Free energy of a mixed-spin Heisenberg cluster of five sites

Quantum spins a, c, d, e of size 3/2 and b of size 5/2 have H = ΣJ S·S′ = a·b + b·d + b·e − (c·d + c·e). With ħ and Boltzmann's constant 1, bound F = −T ln Z at T = 4.

Bounds are rounded outwards (lower ones down, upper ones up), and the gaps between them come from the printed numbers.

There are 4⁴ × 6 = 1536 states. With X = S(S + 1) = 15/4 and 35/4, the means mₙ of Hⁿ over them are m₁ = 0, m₂ = ΣJ²XX′/3 = (3×(15/4)×(35/4) + 2×(15/4)²)/3 = 675/16 and, with no triangles, m₃ = −ΣJ³XX′/6 = −(3×(15/4)×(35/4) − 2×(15/4)²)/6 = −375/32. Exact integer traces give the next ones as 1289845/256, −1018875/256, 3689866135/4096.

Adding angular momenta, b·(a + d + e) ≥ −55/4 and −c·(d + e) ≥ −9/2, so H ≥ −73/4. Likewise b·(a + d + e) ≤ 45/4 and −c·(d + e) ≤ 6, so H ≤ 69/4.

Z/1536 is the mean over the spectrum of φ(x) = exp(−(1/4)x), whose derivatives alternate in sign. A Gauss, Radau or Lobatto rule replaces the spectrum by a few weighted nodes with the same first K moments. It fixes none, one or both of those two ends as nodes, and the others are the roots of an orthogonal polynomial. By Hermite's remainder it overestimates Z if it has a node at −73/4, and otherwise underestimates it.
K = 2: Radau gives (675/6004) φ(−73/4) + 0.8876 φ(675/292) ≈ 10.77 + 0.50, so F ≥ −39.037.
   Radau gives (529/604) φ(−225/92) + (75/604) φ(69/4) ≈ 1.614 + 0.002, so F ≤ −31.267.
K = 3: Lobatto gives 0.06252 φ(−73/4) + 0.8657 φ(−0.1118) + 0.07176 φ(69/4) ≈ 5.991 + 0.890 + 0.001, so F ≥ −37.064.
   Gauss, from the roots of 144x² + 40x − 6075, gives 0.4893 φ(−6.636) + 0.5107 φ(6.358) ≈ 2.571 + 0.104, so F ≤ −33.283.
K = 4: Radau, from the roots of x² − 4.6496x − 30.797, gives 0.0294232 φ(−73/4) + 0.628173 φ(−3.6920) + 0.342404 φ(8.3416) ≈ 2.819 + 1.581 + 0.043, so F ≥ −35.314.
   Radau, from the roots of 374640x² + 2020856x − 11117325, gives 0.317697 φ(−8.7756) + 0.647635 φ(3.3815) + 0.0346676 φ(69/4) ≈ 2.850 + 0.278 + 0.0005, so F ≤ −33.909.
K = 5: Lobatto, from the roots of x² + 0.46360x − 30.226, gives 0.0189947 φ(−73/4) + 0.46353 φ(−5.7345) + 0.49434 φ(5.2709) + 0.02314 φ(69/4) ≈ 1.8201 + 1.9440 + 0.1324 + 0.0003, so F ≥ −34.789.
   Gauss, from the roots of x³ + 0.640786x² − 119.252x − 15.3144, gives 0.168976 φ(−11.1825) + 0.64616 φ(−0.1283) + 0.18486 φ(10.67) ≈ 2.767 + 0.667 + 0.013, so F ≤ −34.297.
K = 6: Radau, from the roots of x³ − 6.4139x² − 86.451x + 201.95, gives 0.012487 φ(−73/4) + 0.30138 φ(−7.858) + 0.57206 φ(2.114) + 0.11407 φ(12.16) ≈ 1.197 + 2.149 + 0.337 + 0.005, so F ≥ −34.569.
   Radau, from the roots of x³ + 7.957x² − 79.79x − 232.4, gives 0.10136 φ(−12.778) + 0.5540 φ(−2.488) + 0.3291 φ(7.309) + 0.01554 φ(69/4) ≈ 2.473 + 1.032 + 0.053 + 0.0002, so F ≤ −34.424.

Twenty traces took 0.9 s. Gaps are relative to −T ln 1536 − F, which is 5.14 at the last row's midpoint, and K = 11 is skipped.
K | F ≥ | F ≤ | gap
6 | −34.569 | −34.424 | 2.8%
7 | −34.513 | −34.473 | 0.78%
8 | −34.4964 | −34.4871 | 0.18%
9 | −34.4928 | −34.4907 | 0.041%
10 | −34.49203 | −34.49162 | 0.0080%
12 | −34.491839 | −34.491826 | 0.00025%
13 | −34.4918337 | −34.4918317 | 3.9×10⁻⁵%
For the lower bound at K = 6, the bond-by-bond floor −81/4 gives −34.615, and the floor −17.91 from a certified diagonalization gives −34.562.

The susceptibility has χT = tr M²e^(−H/T)/Z, with M = ΣSᶻ. The same rules bound that trace, on the spectrum weighted by M², and it is divided by the opposite bound on Z. The mean of M² over all states is ΣX/3 = 95/12, that of M²H is (2/9)ΣJXX′ = 125/8, and higher powers of H give 66425/192, 44375/32, 127735075/3072, 402847875/2048. With K = 12:
T | F ≥ | F ≤ | χT ≥ | χT ≤
16 | −118.714 | −118.713 | 6.983 | 6.984
8 | −61.336 | −61.335 | 6.201 | 6.202
4 | −34.492 | −34.491 | 5.280 | 5.281
2 | −23.694 | −23.688 | 5.00 | 5.04
1 | −20.23 | −20.07 | 4.34 | 6.07